A rational local energy for a Morse-like well

(a) A particle on the line has H = −d²/dx² + V with V = (1/2)e^(−4x) + 2e^(−3x) − 6e^(−2x) (ħ²/2m = 1). E₀ is its lowest energy. Bound E₀ by Barta's inequality, with a polynomial factor in the positive function, and by a trial state.
(b) As in (a), with V = e^(−4x) + 2e^(−3x) − 6e^(−2x).

Bounds are rounded outwards (lower ones down, upper ones up). Gaps and percentages come from the rounded numbers as printed.

(a) Put y = e^(−x) > 0, so that y′ = −y and V = y⁴/2 + 2y³ − 6y².

If ψ > 0 and U = Hψ/ψ, the energy of any gψ is ∫ψ²(g′² + Ug²), so E₀ ≥ inf U.

Take ψ = φ = y^(3/2) e^(−3y/2). Then
  ψ′/φ = 3y/2 − 3/2
  ψ″/φ = 9y²/4 − 6y + 9/4
  U = y⁴/2 + 2y³ − 33y²/4 + 6y − 9/4
  U + 11/4 = y⁴/2 + 2y³ − 33y²/4 + 6y + 1/2 = (y − 7/5)²(y²/2 + 17y/5 + 25/98) + 171y²/4900 + 44y/875 ≥ 0
so E₀ ≥ −11/4 = −2.75.

Take ψ = (1 + 11y/3)φ with φ = y^(4/3) e^(−2y). Then
  ψ′/φ = 22y²/3 − 59y/9 − 4/3
  ψ″/φ = 44y³/3 − 338y²/9 + 341y/27 + 16/9
  U = (11y⁵/6 + 47y⁴/6 − 104y³/3 + 284y²/9 − 341y/27 − 16/9)/(1 + 11y/3)
  (11y + 3)(U + 13/6) = 11y⁵/2 + 47y⁴/2 − 104y³ + 284y²/3 − 253y/18 + 7/6 = (y − 7/5)²[(y − 1/6)²(11y/2 + 150/7) + 2027y²/105 + 787y/1176] + 5081y³/11025 + 1016y²/7875 ≥ 0
so E₀ ≥ −13/6 > −2.17.

Take ψ = (1 − y/16 + 15y²/4)φ with φ = y^(5/4) e^(−11y/4). It is positive, as 15y²/4 − y/16 + 1 = (15/4)(y − 1/120)² + 3839/3840. Then
  ψ′/φ = 165y³/16 − 791y²/64 + 185y/64 − 5/4
  ψ″/φ = 1815y⁴/64 − 19921y³/256 + 6159y²/128 − 2545y/256 + 25/16
  U = (15y⁶/8 + 239y⁵/32 − 3231y⁴/64 + 20529y³/256 − 6927y²/128 + 2545y/256 − 25/16)/(1 − y/16 + 15y²/4)
  (60y² − y + 16)(U + 5/3) = 30y⁶ + 239y⁵/2 − 3231y⁴/4 + 20529y³/16 − 6127y²/8 + 7555y/48 + 5/3 = y(y − 3/2)²[(y − 1/2)²(30y + 60705/268) + (3481/268)(y − 63/59)²] + (29/8)(y − 2/3)² + 287y/192 + 1/18 ≥ 0
so E₀ ≥ −5/3 > −1.67.

Upper bound. The mean energy of any trial state is at least E₀. Take ψ = φ = y^(5/2) e^(−5y/2), so that ψ′/φ = 5y/2 − 5/2. Averaging over the normalized φ², ⟨yⁿ⁺¹⟩/⟨yⁿ⟩ = (n + 5)/5, so ⟨y⟩ = 1, ⟨y²⟩ = 6/5, ⟨y³⟩ = 42/25 and ⟨y⁴⟩ = 336/125. Then
  kinetic = ⟨25y²/4 − 25y/2 + 25/4⟩ = 15/2 − 25/2 + 25/4 = 5/4
  potential = ⟨y⁴/2 + 2y³ − 6y²⟩ = 168/125 + 84/25 − 36/5 = −312/125
and E₀ ≤ 5/4 − 312/125 = −623/500 < −1.24.

So −1.67 ≤ E₀ ≤ −1.24, a gap of 32% of the binding energy. Numerically (uncertified) E₀ ≈ −1.347. On the same scale the lower bounds −2.75, −2.17 and −1.67 miss it by 104%, 61% and 24%, and the upper by 7.9%.

(b) Put y = e^(−x) > 0, so that y′ = −y and V = y⁴ + 2y³ − 6y².

Take ψ = φ = y^(4/3) e^(−5y/3). Then
  ψ′/φ = 5y/3 − 4/3
  ψ″/φ = 25y²/9 − 55y/9 + 16/9
  U = y⁴ + 2y³ − 79y²/9 + 55y/9 − 16/9
  U + 16/9 = y⁴ + 2y³ − 79y²/9 + 55y/9 = y²(y − 1)² + 4y(y − 11/9)² + 11y/81 ≥ 0
so E₀ ≥ −16/9 > −1.778.

Take ψ = (1 + 4y)φ with φ = y e^(−2y). Then
  ψ′/φ = 8y² − 6y − 1
  ψ″/φ = 16y³ − 36y² + 10y + 1
  U = (4y⁵ + 9y⁴ − 38y³ + 30y² − 10y − 1)/(1 + 4y)
  (4y + 1)(U + 32/25) = 4y⁵ + 9y⁴ − 38y³ + 30y² − 122y/25 + 7/25 = (y − 1/10)²[(y − 1)²(4y + 9/5) + 16(y − 57/50)² + 231/2500] + 9y/500 + 2657/50000 ≥ 0
so E₀ ≥ −32/25 = −1.28.

Take ψ = (1 + y/2 + 9y²/2)φ with φ = y^(9/10) e^(−29y/10). Then
  ψ′/φ = 261y³/20 − 58y²/5 + 39y/20 − 9/10
  ψ″/φ = 7569y⁴/200 − 16907y³/200 + 7859y²/200 − 1263y/200 + 81/100
  U = (9y⁶/2 + 19y⁵/2 − 12569y⁴/200 + 16707y³/200 − 9059y²/200 + 1263y/200 − 81/100)/(1 + y/2 + 9y²/2)
  (9y² + y + 2)(U + 15/16) = 9y⁶ + 19y⁵ − 12569y⁴/100 + 16707y³/100 − 32861y²/400 + 5427y/400 + 51/200 = (y − 6/5)²[(y − 9/20)²(9y² + 487y/10 + 319/400) + 279y/500 + 7483/480000] + 17857y²/60000 + 1081y/50000 ≥ 0
so E₀ ≥ −15/16 > −0.938.

Upper bound. Take ψ = φ = y^(3/2) e^(−5y/2), so that ψ′/φ = 5y/2 − 3/2. Averaging over the normalized φ², ⟨yⁿ⁺¹⟩/⟨yⁿ⟩ = (n + 3)/5, so ⟨y⟩ = 3/5, ⟨y²⟩ = 12/25, ⟨y³⟩ = 12/25 and ⟨y⁴⟩ = 72/125. Then
  kinetic = ⟨25y²/4 − 15y/2 + 9/4⟩ = 3 − 9/2 + 9/4 = 3/4
  potential = ⟨y⁴ + 2y³ − 6y²⟩ = 72/125 + 24/25 − 72/25 = −168/125
and E₀ ≤ 3/4 − 168/125 = −297/500 = −0.594.

So −0.938 ≤ E₀ ≤ −0.594, a gap of 50% of the binding energy. Numerically (uncertified) E₀ ≈ −0.6894. On the same scale the lower bounds −1.778, −1.280 and −0.938 miss it by 158%, 86% and 36%, and the upper by 14%.